Ground state of a quantum tree with ten Dirichlet ends

The wires are AB, AD, FH, GJ, JL, LM, BO, EO, GO, KO, KO, LO of length 1; BC, CE, EF, FG, FI, HK, AO, CO, HO, JO of length 2. On each, the Hamiltonian is −d²/dx². At an end marked O, ψ = 0. At the vertices A to M, ψ is continuous and its outgoing slopes add up to zero. Bound the lowest level λ₁.

Bounds are rounded outwards (lower ones down, upper ones up), and the tabulated energies are rounded up. Gaps come from the printed bounds.

The total length is 32, and cutting AD, FI or LM would isolate a part from O, so rearrangement onto an interval with one free end gives λ₁ ≥ π²/4096 ≥ 0.00240.

The torsion function w solves −w″ = 1. Its vertex values, named after the vertices, obey Σ(own − neighbour's)/ℓ = Σℓ/2, summed over a vertex's wires, of lengths ℓ:

5A − 2B − 2D = 4
−2A + 5B − C = 4
−B + 3C − E = 6
−2A + 2D = 1
−C + 4E − F = 5
−E + 5F − G − 2H − I = 7
−F + 5G − 2J = 4
−2F + 4H − K = 5
−F + I = 2
−2G + 5J − 2L = 4
−H + 5K = 4
−2J + 6L − 2M = 3
−2L + 2M = 1

So (A, B, C, D, E, F, G, H, I, J, K, L, M) = (38, 32, 44, 43, 40, 66, 34, 50, 86, 32, 18, 26, 31)/10.

wire | ℓ | w, with x from the first end | maximum | ∫w | ∫w²
AB | 1 | 19/5 − x/10 − x²/2 | 19/5 at A | 43/12 | 12.872
AD | 1 | 19/5 + x − x²/2 | 43/10 at D | 62/15 | 17.107
BC | 2 | 16/5 + 8x/5 − x²/2 | 112/25 at x = 8/5 | 124/15 | 34.453
CE | 2 | 22/5 + 4x/5 − x²/2 | 118/25 at x = 4/5 | 136/15 | 41.173
EF | 2 | 4 + 23x/10 − x²/2 | 33/5 at F | 169/15 | 64.640
FG | 2 | 33/5 − 3x/5 − x²/2 | 33/5 at F | 32/3 | 58.640
FH | 1 | 33/5 − 11x/10 − x²/2 | 33/5 at F | 5.8833 | 34.828
FI | 2 | 33/5 + 2x − x²/2 | 43/5 at I | 238/15 | 126.587
GJ | 1 | 17/5 + 3x/10 − x²/2 | 3.445 at x = 3/10 | 3.3833 | 11.452
HK | 2 | 5 − 3x/5 − x²/2 | 5 at H | 112/15 | 29.627
JL | 1 | 16/5 − x/10 − x²/2 | 16/5 at J | 2.9833 | 8.932
LM | 1 | 13/5 + x − x²/2 | 31/10 at M | 44/15 | 8.627
AO | 2 | 19/5 − 9x/10 − x²/2 | 19/5 at A | 67/15 | 12.427
BO | 1 | 16/5 − 27x/10 − x²/2 | 16/5 at B | 1.6833 | 3.688
CO | 2 | 22/5 − 6x/5 − x²/2 | 22/5 at C | 76/15 | 16.107
EO | 1 | 4 − 7x/2 − x²/2 | 4 at E | 25/12 | 5.675
GO | 1 | 17/5 − 29x/10 − x²/2 | 17/5 at G | 1.7833 | 4.145
HO | 2 | 5 − 3x/2 − x²/2 | 5 at H | 17/3 | 20.267
JO | 2 | 16/5 − 3x/5 − x²/2 | 16/5 at J | 58/15 | 9.227
KO | 1 | 9/5 − 13x/10 − x²/2 | 9/5 at K | 0.9833 | 1.238
KO | 1 | 9/5 − 13x/10 − x²/2 | 9/5 at K | 0.9833 | 1.238
LO | 1 | 13/5 − 21x/10 − x²/2 | 13/5 at L | 1.3833 | 2.478

For a positive function, the least value of −w″/w is a lower bound (Barta), so λ₁ ≥ 1/max w ≥ 0.1162. As a trial state, w gives λ₁ ≤ ∫w/∫w² ≈ 113.47/525.43, at most 0.2160.

Grounding one more vertex (ψ = 0 there) gives a lowest level of at most λ₂. The new torsion function peaks at 8.538 for A, 8.480 for B, 8.151 for C, 8.566 for D, 7.117 for E, 4.179 for F, 7.328 for G, 5.722 for H, 4.315 for I, 8.082 for J, 8.236 for K, 8.397 for L and 8.504 for M. With F grounded it has A = 401/109, B = 329/109, C = 407/109, D = 911/218, E = 238/109, G = 7/4, H = 29/19, I = 2, J = 19/8, K = 21/19, L = 35/16, M = 43/16 and peaks at D, so Barta gives λ₂ ≥ 0.239.

With more digits, the energy of w is 113.467/525.427 ≈ 0.21595, and its variance is 32/525.427 − 0.21595² ≈ 0.014268. Temple's bound is 0.21595 − 0.014268/(0.239 − 0.21595), which leaves nothing. Each further step solves −v″ = w and replaces w by v. The table gives its energy and variance, and Temple's bound both with λ₂ ≥ 0.239 and with λ₂ ≥ 0.318, which an exact count of levels proves.

step | upper | variance | lower, with 0.239 | with 0.318 | smaller gap/upper | time so far
1 | 0.2160 | 0.014268 | no bound | 0.0761 | 65% | <1 ms
2 | 0.19571 | 0.00120 | 0.1679 | 0.1858 | 5.1% | 3 ms
3 | 0.19108 | 0.000304 | 0.1847 | 0.1886 | 1.3% | 6 ms
4 | 0.189722 | 9.2×10⁻⁵ | 0.18785 | 0.18900 | 0.38% | 9 ms

With the bound on λ₂ at 1.68 times the last energy, this converges slowly. On a wire of length ℓ, a solution of energy k² is fixed by its end values, which allows an exact count. The number of levels below k² is Σ⌊kℓ/π⌋ plus the number of negative Gaussian pivots of the vertex matrix with diagonal Σ cot kℓ and off-diagonals −1/sin kℓ.

Here every kℓ is below π, so only the pivots count.

k | pivots, A to M | count
0.4348 | 5.15, 4.06, 2.11, 0.705, 2.96, 4.11, 4.73, 2.35, 0.102, 2.75, 1.26, 2.62, 0.0018 | 0
0.4349 | 5.15, 4.06, 2.11, 0.704, 2.96, 4.11, 4.73, 2.35, 0.102, 2.75, 1.23, 2.53, −0.070 | 1

The count alone gives 0.189051 ≤ λ₁ ≤ 0.189139.